Dicke model of 20 + 20 qubits with a direct dipole coupling

Qubits with Pauli matrices X, Y, Z form groups of N = 20 and 20, and Σₛ sums over group s. They couple to an untruncated mode through q = a + a† and yₛ = ΣₛXᵢ/√Nₛ. In units of a's quantum,
H = a†a + 0.5Σ₁Zᵢ + 2Σ₂Zᵢ + 0.5qy₁ + 0.4qy₂ + 0.1y₁y₂.
Enclose the ground energy E over all spin sectors, and ⟨q²⟩.

Bounds are rounded outwards (lower ones down, upper ones up), and product states' energies are rounded up. Gaps come from the printed numbers.

With |A|² = A†A, a†a = |a − a†|²/4 + q²/4 − 1/2, so the commuting coordinates x = (q, y₁, y₂) have the potential xᵀKx/4, with K = [1, 1, 0.8; 1, 0, 0.2; 0.8, 0.2, 0]. The qubits' splittings are Δ = 1, 4. If each group were an oscillator (Holstein–Primakoff), the squared frequencies would be the eigenvalues of diag(1, 1, 4)(K + diag(0, 1, 4)), so z³ − 18z² + 29.28z + 1.44 = 0 and z ≈ −0.0478, 1.86, 16.2. A negative root means that ⟨X⟩ = 0 is unstable at large N, so there is no estimate. A product state with ⟨X⟩ = 0.429, 0.076, and each mode in its best Gaussian state, gives E ≤ −50.051. Ritz's method on 7936 permutation-symmetric states about ⟨X⟩ = 0 gives E ≤ −50.296, a gain of C ≈ 0.245.

From below, subtract |A|²/4 for one operator A on each mode and each qubit, as if the ground state were a Gaussian in x.
For a: A = (a − a†) + 0.721q + 0.699y₁ + 0.168y₂. Its commutator leaves (0.721 − 1)/2 = −0.1395.
For a qubit of group 1: A = −icY + 1.062(X − y₁/√20) + (0.605q + 0.798y₁ + 0.015y₂)/√20. Its own X has the weight 1.062 + (0.798 − 1.062)/20 = 1.0488, so c = 1/1.0488 ≈ 0.95347 makes the commutator supply 0.5Z. In the sum over the group, Σ(X − y/√N)² = N − y² and its cross terms cancel, so the group costs 20(c² + 1.062²)/4 ≤ 10.185.
For a qubit of group 2: A = −icY + 2.004(X − y₂/√20) + (0.335q + 0.035y₁ + 1.996y₂)/√20. Its own X has the weight 2.004 + (1.996 − 2.004)/20 = 2.0036, so c = 4/2.0036 ≈ 1.9964, and the cost is 20(c² + 2.004²)/4 ≤ 40.009.
Let W's rows be the linear forms in x that end each A. What is left of K is
K + diag(0, 1.062², 2.004²) − WᵀW = [0.001909, 0.001506, 0.001137; 0.001506, 0.001214, 0.000738; 0.001137, 0.000738, 0.003551].
That is positive semidefinite, with the nonzero pivots 0.0019, 2.6e-5, 0.0019, so E ≥ −0.1395 − 10.185 − 40.009 = −50.3335.

With more digits, and with parts of W left out:
restriction | lower bound | gap/C | time
no x in the mode's A (adiabatic) | −50.554 | 1.1 | 10 ms
W diagonal | −51.738 | 5.9 | 9 ms
no q in the qubits' A | −50.631 | 1.4 | 10 ms
no y in the mode's A | −50.510 | 0.87 | 10 ms
no restriction | −50.331 | 0.14 | 10 ms

Re-optimized squares give H + 0.05q² ≥ −50.162 and H − 0.01q² ≥ −50.402. Subtracting E ≤ −50.296 and dividing shows 2.68 ≤ ⟨q²⟩ ≤ 10.6 in the ground state, where a's vacuum has 1.

With one thing changed, and C taken afresh in each row:
change | product state's ⟨X⟩ | its energy | oscillator estimate | E | gap/C
mode–qubit couplings × 0.25 | 0, 0 | −50.0000000 | −50.0114820 | [−50.0114769, −50.0114727] | 3.7e-4
× 0.5 | 0, 0 | −50.000000 | −50.042709 | [−50.042603, −50.042560] | 0.0010
× 0.75 | 0, 0 | −50.00000 | −50.10952 | [−50.10847, −50.10795] | 0.0048
× 1.5 | 0.945, 0.483 | −57.324 | unstable | [−57.529, −57.395] | 1.9
× 2 | 0.988, 0.778 | −77.005 | unstable | [−77.164, −77.045] | 3.0
each N × 4 | 0.429, 0.076 | −200.206 | unstable | [−200.502, −200.416] | 0.41
each N × 20 | 0.429, 0.076 | −1001.033 | unstable | [−1001.334, −1001.224] | 0.58